Where Temple's bound loses for ¹A₁′, ³E′ and ¹E′ in BH₃⁶⁺ (centred triangle, R = 0.8 bohr)

Two electrons move in the continuum around fixed nuclei: H(1), H(2) and H(3) form an equilateral triangle, at a distance R from B at its centre, where R = 0.8. In atomic units Ĥ = h₁ + h₂ + 1/r₁₂, with h = −∇²/2 − 5/r_B − 1/r_H(1) − 1/r_H(2) − 1/r_H(3). Energies omit the nuclear repulsion, 3·5/0.8 + 3·1/1.386 ≈ 20.915. The point group is D3h, with B at (0, 0, 0), H(1) at (0.80, 0, 0), H(2) at (−0.40, 0.69, 0) and H(3) at (−0.40, −0.69, 0). In each of the sectors ¹A₁′ (totally symmetric), ³E′ (transforming like x) and ¹E′, the levels are E₀ ≤ E₁ ≤ …, with each multiplet counted once. How is a trial function's residual spread over kinetic energy, and what does weighting it gain?

Bounds are rounded outwards (lower ones and ρ down, upper ones up), and gaps and percentages come from the printed numbers. Gaps, w and w·m are rounded up, and shares of ‖r‖² down.

Certified lower bounds on the levels of h include −16.250 (1a₁′), −6.618 (1e′), −6.073 (2a₁′), −3.623 (2e′), −3.357 (3a₁′) and −3.125 (3e′). Their sums bound the levels of Ĥ, as the repulsion is positive. Bazley's projection, 1/r₁₂ ≥ (Q r₁₂ Q)⁻¹ with Q spanned by the pairs of 43 orbitals, restores part of it:

sector | some low configurations without repulsion | Bazley's E₀ ≥ | Bazley's E₁ ≥
¹A₁′ | (1a₁′)² −32.500, 1a₁′ 2a₁′ −22.323, 1a₁′ 3a₁′ −19.607 | −29.754 | −21.046
³E′ | 1a₁′ 1e′ −22.868, 1a₁′ 2e′ −19.873, 1a₁′ 3e′ −19.375 | −21.634 | −19.073
¹E′ | 1a₁′ 1e′ −22.868, 1a₁′ 2e′ −19.873, 1a₁′ 3e′ −19.375 | −21.481 | −19.067

For a normalized ψ of K symmetrized correlated Gaussians, λ = ⟨Ĥ⟩ is an upper bound and r = (Ĥ − λ)ψ is the residual. If λ < ρ ≤ E₁, then (Ĥ − E₀)(Ĥ − ρ) ≥ 0, which gives Temple's E₀ ≥ λ − ‖r‖²/(ρ − λ). Even with half its kinetic energy, h is certified to stay above −30. So with T the electrons' kinetic energy and any s > 0, Ĥ + c ≥ (T + s)/2 for c = 60 + s/2. Dividing the product by Ĥ + c discounts the residual's short wavelengths, and gives the weighted bound E₀ ≥ λ − μ(ρ + c)/(ρ − λ) for a certified μ ≥ 2⟨r|(T + s)⁻¹|r⟩. Both norms are rounded up far enough to cover the rounding of λ.

Both norms come from m(t) = ⟨r|exp(−tT)|r⟩, in which kinetic energies above about 1/t are damped: ‖r‖² = m(0), and μ must be at least 2∫exp(−st)m(t)dt over t > 0. That integrand is convex, so trapezoids overestimate it, and any μ ≥ Σ w·m will do. The weight w is exp(−st) times the lengths of the intervals beside t, with 2/s for the unbounded one. Each sector's first table has m for several bases, and that sum for the largest, all rounded up. Its second compares some smaller bases' gaps with their error, estimated by the height δ of their λ above the best one.

¹A₁′ has ρ = −21.046, s = 20 and c = 70:

t | m, K = 8 | m, K = 32 | m, K = 128 | w | w·m
0 | 97.7 | 15.5 | 2.52 | 5.00×10⁻⁸ | 1.26×10⁻⁷
5×10⁻⁸ | not computed | not computed | 0.423 | 2.00×10⁻⁷ | 8.46×10⁻⁸
2×10⁻⁷ | not computed | not computed | 0.0936 | 9.50×10⁻⁷ | 8.90×10⁻⁸
1×10⁻⁶ | not computed | 4.49 | 0.0157 | 4.80×10⁻⁶ | 7.54×10⁻⁸
5×10⁻⁶ | not computed | 1.25 | 0.00493 | 1.90×10⁻⁵ | 9.37×10⁻⁸
2×10⁻⁵ | 43.9 | 0.489 | 0.00177 | 9.50×10⁻⁵ | 1.69×10⁻⁷
0.0001 | 15.0 | 0.156 | 0.000626 | 0.000480 | 3.01×10⁻⁷
0.0005 | 3.26 | 0.0382 | 0.000203 | 0.00189 | 3.84×10⁻⁷
0.002 | 0.981 | 0.0103 | 6.16×10⁻⁵ | 0.00913 | 5.63×10⁻⁷
0.01 | 0.227 | 0.00250 | 9.60×10⁻⁶ | 0.0393 | 3.78×10⁻⁷
0.05 | 0.0418 | 0.000372 | 7.41×10⁻⁷ | 0.0516 | 3.83×10⁻⁸

The sum is at most 2.31×10⁻⁶. With μ = 2.31×10⁻⁶ and λ = −29.5243979 the gap is 2.31×10⁻⁶·48.954/8.4783979 ≤ 0.0000134, against Temple's 2.52/8.4783979 ≤ 0.298. So E₀ ∈ [−29.5244113, −29.5243979].

K | λ | δ | ‖r‖² | μ | Temple gap/δ | weighted gap/δ
2 | −29.001 | 0.523 | 299 | 1.10 | 72 | 13
4 | −29.403 | 0.121 | 186 | 0.263 | 184 | 13
8 | −29.506 | 0.0184 | 97.7 | 0.0397 | 628 | 12
16 | −29.5223 | 0.00210 | 42.8 | 0.00500 | 2404 | 14
32 | −29.52421 | 0.000188 | 15.5 | 0.000466 | 9725 | 14

³E′ has ρ = −19.073, s = 20 and c = 70:

t | m, K = 8 | m, K = 32 | m, K = 128 | w | w·m
0 | 53.0 | 11.6 | 2.28 | 1.00×10⁻⁶ | 2.28×10⁻⁶
1×10⁻⁶ | not computed | not computed | 0.128 | 5.00×10⁻⁶ | 6.40×10⁻⁷
5×10⁻⁶ | not computed | not computed | 0.0465 | 1.90×10⁻⁵ | 8.84×10⁻⁷
2×10⁻⁵ | not computed | 0.962 | 0.0197 | 9.50×10⁻⁵ | 1.88×10⁻⁶
0.0001 | 8.88 | 0.407 | 0.00731 | 0.000480 | 3.51×10⁻⁶
0.0005 | 3.49 | 0.129 | 0.00237 | 0.00189 | 4.48×10⁻⁶
0.002 | 1.85 | 0.0470 | 0.000773 | 0.00913 | 7.06×10⁻⁶
0.01 | 0.603 | 0.0123 | 0.000174 | 0.0393 | 6.84×10⁻⁶
0.05 | 0.0931 | 0.00190 | 2.07×10⁻⁵ | 0.0516 | 1.07×10⁻⁶

The sum is at most 2.87×10⁻⁵. With μ = 2.87×10⁻⁵ and λ = −21.617947 the gap is 2.87×10⁻⁵·50.927/2.544947 ≤ 0.000575, against Temple's 2.28/2.544947 ≤ 0.896. So E₀ ∈ [−21.618522, −21.617947].

K | λ | δ | ‖r‖² | μ | Temple gap/δ | weighted gap/δ
1 | −19.663 | 1.95 | 176 | 2.78 | 153 | 123
2 | −21.112 | 0.506 | 175 | 0.813 | 170 | 40
4 | −21.458 | 0.160 | 124 | 0.250 | 325 | 33
8 | −21.578 | 0.0399 | 53.0 | 0.0617 | 530 | 31

¹E′ has ρ = −19.067, s = 20 and c = 70:

t | m, K = 8 | m, K = 32 | m, K = 128 | w | w·m
0 | 54.0 | 18.0 | 2.60 | 1.00×10⁻⁶ | 2.60×10⁻⁶
1×10⁻⁶ | not computed | not computed | 0.107 | 5.00×10⁻⁶ | 5.35×10⁻⁷
5×10⁻⁶ | not computed | 4.51 | 0.0423 | 1.90×10⁻⁵ | 8.04×10⁻⁷
2×10⁻⁵ | not computed | 1.32 | 0.0167 | 9.50×10⁻⁵ | 1.59×10⁻⁶
0.0001 | 8.92 | 0.430 | 0.00535 | 0.000480 | 2.57×10⁻⁶
0.0005 | 3.51 | 0.148 | 0.00208 | 0.00189 | 3.94×10⁻⁶
0.002 | 1.89 | 0.0476 | 0.000840 | 0.00913 | 7.67×10⁻⁶
0.01 | 0.647 | 0.0118 | 0.000187 | 0.0393 | 7.35×10⁻⁶
0.05 | 0.0997 | 0.00176 | 2.26×10⁻⁵ | 0.0516 | 1.17×10⁻⁶

The sum is at most 2.83×10⁻⁵. With μ = 2.83×10⁻⁵ and λ = −21.433812 the gap is 2.83×10⁻⁵·50.933/2.366812 ≤ 0.000610, against Temple's 2.60/2.366812 ≤ 1.10. So E₀ ∈ [−21.434422, −21.433812].

K | λ | δ | ‖r‖² | μ | Temple gap/δ | weighted gap/δ
1 | −19.463 | 1.97 | 183 | 2.85 | 235 | 186
2 | −20.934 | 0.500 | 180 | 0.816 | 193 | 45
4 | −21.276 | 0.158 | 125 | 0.244 | 358 | 36
8 | −21.393 | 0.0408 | 54.0 | 0.0643 | 569 | 35

At most 2.72 m(t) of ‖r‖² can lie at kinetic energies T < 1/t, so the rest lies higher. That share is shown for the largest basis, using a lower bound on its ‖r‖². The table also gives the factors by which the error and the two norms fall as K grows, and the enclosure's width relative to the ionization energy (the ion's ground energy, from a separate trial function, less this level's upper bound: −16.250 + 29.524 = 13.274 for ¹A₁′, −16.250 + 21.617 = 5.367 for ³E′, −16.250 + 21.433 = 5.183 for ¹E′).

sector | share of ‖r‖² | K | δ falls by | μ by | ‖r‖² by | width | seconds for the largest basis
¹A₁′ | 1 − 2.72·0.0936/2.51 ≥ 89% at T > 5000000 | 8 → 32 | 98 | 85 | 6.3 | 0.00010% | 57
³E′ | 1 − 2.72·0.128/2.27 ≥ 84% at T > 1000000 | 2 → 8 | 13 | 13 | 3.3 | 0.011% | 53
¹E′ | 1 − 2.72·0.107/2.59 ≥ 88% at T > 1000000 | 2 → 8 | 12 | 13 | 3.3 | 0.012% | 50